Delsarte–Yudin bounds for 20 particles on the sphere S³ with the soft-core repulsion 1/(1 + (r/1.5)³)

N = 20 classical particles lie on the unit sphere in ℝ⁴, and r is the chord between two. The energy E sums 1/(1 + (r/1.5)³) over all 190 pairs, and E₀ is its minimum. Particles may coincide.

Bounds, including those on the energy's second difference in N, are rounded outwards (lower ones down, upper ones up). Gaps and the slack on the trial come from the printed bounds.

Write 1/(1 + (r/1.5)³) as f(t), with t = x·y = 1 − r²/2. The zonal polynomials of S³ are P₁ = t, P₂ = (4t² − 1)/3, P₃ = 2t³ − t, P₄ = (16t⁴ − 12t² + 1)/5, P₅ = (16t⁵ − 16t³ + 3t)/3, … By the addition theorem, each structure factor S_k = 1 + (1/10) Σ_pairs P_k(t) is a sum of squares. For h = Σ c_k P_k,
E = 200 c₀ − 10 h(1) + Σ_pairs (f − h) + 10 Σ_(k≥1) c_k S_k,
so E₀ ≥ 200 c₀ − 10 h(1) if h ≤ f and c₁, c₂, … ≥ 0. Numerically f = 0.579 + 0.374 P₁ + 0.0954 P₂ − 0.00808 P₃ − 0.0200 P₄ − 0.0115 P₅ − 0.00473 P₆ + … The negative P₃ term rules out h = f.

Linear programs find h, and interval arithmetic proves h ≤ f. The dual optimum (uncertified) gives a particle w partners at each contact point t, and its first negative S_k shows the least degree worth trying next.
degree | t (w) with w ≥ 0.01 | f(t) | lower bound | next S_k ≤ −0.002 (k ≤ 20) | seconds
1 | −0.053 (19) | 0.525 | 99.73 | S₂ = −5.3 | 0.04
2 | −1 (0.06), −0.245 (16), 1 (3) | 0.297, 0.462, 1 | 103.6914010 | – | 0.03

The best of 300 descents puts the particles on 5 sites, to within r = 0.02: 5 sites holding 4. Pairs of sites lie at t = −1/4 (×10). Its S_k start 0, 0, 7.5, 5.0, 1.3, 4.5. Its verified energy gives 103.6914010 ≤ E₀ ≤ 103.6914942. Random positions average 110.057, so the correlation energy (the amount that the upper bound saves) is 6.366. Relative to the correlation energy, the gap is 62% at degree 1 and 0.0015% at 2.

A short certificate is exactly
h = 0.568456 + 0.35165 P₁ + 0.07989 P₂,
with h ≤ f proved on 23 subintervals. It has h(1) = 0.999996 against f(1) = 1, so E₀ ≥ 103.691240. Its slack on the trial is 0.000254. From unrounded values, the S_k supply under 0.1% of that. The table shares out the rest, assigning the trial's pairs to the nearest local minimum of f − h.
t | P₁, P₂ | f | h | pairs | share of slack
−1 | −1, 1 | 0.296703 | 0.296696 | 0 | 0%
−0.245 | −0.245, −0.253 | 0.462066 | 0.462066 | 160 | 52.8%
1 | 1, 1 | 1.000000 | 0.999996 | 30 | 47.2%

The same h gives E₀ ≥ 0.284228N² − 0.499998N for every N.
N | lower | trial's sites × occupancy | upper
18 | 83.089 | 3×4 + 2×3 | 83.247
19 | 93.106 | 4×4 + 1×3 | 93.207
20 | 103.691240 | 5×4 | 103.6914942
21 | 114.844 | 1×5 + 4×4 | 114.959
22 | 126.566 | 2×5 + 3×4 | 126.731
With the best bounds for 20, this puts E₀(21) − 2E₀(20) + E₀(19) between 0.56 and 0.79.

Must particles come close? If all pairs have r ≥ r₀, h ≤ f is only needed there, and degree 20 gives E ≥ 103.69469 for r₀ = 0.02. That exceeds the upper bound, so every ground state has a pair with r < 0.02.